Closed-walk bounds for the Kitaev model on the square-hexagon-dodecagon lattice, K = (3, 1, 3)

Spins 1/2, with their three Pauli matrices Γ, sit on the infinite square-hexagon-dodecagon lattice (4.6.12). Its 2D cell has twelve sites (A1 to A12), and A10(−1,1) is A10 shifted by (−1,1) cells. Each cell's 18 bonds form three symmetry classes:
class 1, K₁ = 3: A1–A4, A2–A3, A5–A6, A7–A9, A8–A11, A10–A12 (making dimers)
class 2, K₂ = 1: A1–A2, A3–A4, A5–A11, A6–A8, A7–A10, A9–A12 (making dimers)
class 3, K₃ = 3: A1–A5, A2–A10(−1,1), A3–A8(0,1), A4–A9, A6–A7, A11–A12(−1,0) (making dimers)
A site uses a different Γ for each of its bonds in H = Σ K ΓᵢΓⱼ. Bound the ground-state energy per site, e, without assuming a flux sector.

Bounds are rounded outwards (lower ones down, upper ones up), and any percentage after “over” down. Gaps come from the printed bounds.

Kitaev's mapping turns H into free Majorana fermions with conserved bond signs uᵢⱼ = −uⱼᵢ = ±1. For the best signs, e = −⟨|ε|⟩/2, averaged over the eigenvalues ε of Mᵢⱼ = iKuᵢⱼ. Row sums show |ε| ≤ 7. The moments μₙ = ⟨εⁿ⟩ count closed walks, and odd loops cancel against their reverses. Let w₁, w₂, w₃ be the mean product of iu around these loops, from −1 (π flux) to 1:
w₁: A1–A2–A3–A4, three squares a cell
w₂: A1–A4–A9–A7–A6–A5, two hexagons a cell
w₃: A1–A2–A3–A4–A9–A7–A6–A5, six octagons a cell
With ΣK² = 19 at A1,
  μ₂ = 19
  μ₄ = 559 + 18w₁
  μ₆ = 18631 + 1512w₁ + 1458w₂
  μ₈ = 661249 + 92448w₁ + 116640w₂ + 5832w₃

Cauchy–Schwarz gives e ≥ −√μ₂/2 ≥ −2.1795. An even polynomial that touches t = |ε| from above at 3 and 6 uses more:
  32076 + 6075t² − 108t⁴ + t⁶ − 26244t = (t − 3)²(t − 6)²(99 + 18t + t²) ≥ 0.
Averaging gives 26244⟨|ε|⟩ ≤ 105760 − 432w₁ + 1458w₂, which is at most 107650, at w₁ = −1 and w₂ = 1. So e ≥ −53825/26244 > −2.0510.

For a trial sector, take u = 1 along each bond as listed, but −1 on A10–A12 and A6–A7, repeated in every cell. Then w₁ = −1, w₂ = 1 and w₃ = −1, and this sector has μ₄ = 541 and μ₆ = 18577. Hölder's inequality gives e ≤ −√(μ₂³/μ₄)/2 ≤ −1.7803, and polynomials under |ε| of degree 8, 12, 16, 20 and 60 give −2.0288, −2.0451, −2.0460, −2.0464 and −2.0465. An uncertified band sum is −2.0465.

Any even polynomial above |ε| on [0, 7] bounds e from below once every loop is given its worst flux. A linear program picks one of each degree, and Sturm's theorem checks it. The last two columns describe the uncertified optimum, and like the gap they use the loop relations.
degree | loop types | e ≥ | with loop relations | relative gap to −2.0465 | touches at t | w₁, w₂, w₃
2 | 0 | −2.1795 | −2.1795 | 6.5% | 4.4 | –
4 | 1 | −2.0857 | −2.0857 | 1.9% | 3.6, 7.0 | −1
6 | 2 | −2.0509 | −2.0509 | 0.22% | 3.0, 6.1 | −1, 1
8 | 3 | −2.0495 | −2.0495 | 0.15% | 3.0, 6.0, 7.0 | −1, 1, −1
10 | 5 | −2.0470 | −2.0467 | 0.0098% | 2.6, 3.6, 6.1 | −1, 1, −1
12 | 8 | −2.0467 | −2.0467 | 0.0098% | 2.6, 3.5, 6.1, 7.0 | −1, 1, −1
14 | 14 | −2.0467 | −2.0466 | 0.0049% | 2.5, 3.5, 4.5, 6.1 | −1, 1, −1
16 | 32 | −2.0467 | −2.0466 | 0.0049% | 2.5, 3.3, 3.9, 6.1, 7.0 | −1, 1, −1
18 | 62 | −2.0467 | −2.0466 | 0.0049% | 2.4, 3.0, 3.1, 3.7, 6.1 | −1, 1, −1
20 | 157 | −2.0467 | −2.0466 | 0.0049% | 2.4, 3.0, 3.7, 5.9, 6.1, 7.0 | −1, 1, −1
Loops of types 1 and 2 merge into one of type 3, whose sign is their product. That relation requires −w₁ + w₂ + w₃ ≤ 1. Without the relations, the optimum at degree 10 has w₁ = −1, w₂ = 1 and w₃ = −0.83, which makes the left side 1.17.

The best lower bound is the table's entry for degree 14 with loop relations, from a separate polynomial that isn't printed. So −2.0466 ≤ e ≤ −2.0465. At degree 20 with the loop relations, w₁ ≥ −0.98 would force e ≥ −2.0463, so over 99% of those squares have π flux; and w₂ ≤ 0.99 would force e ≥ −2.0458, so over 99% of those hexagons have zero flux; and w₃ ≥ −0.98 would force e ≥ −2.0463, so over 99% of those octagons have π flux.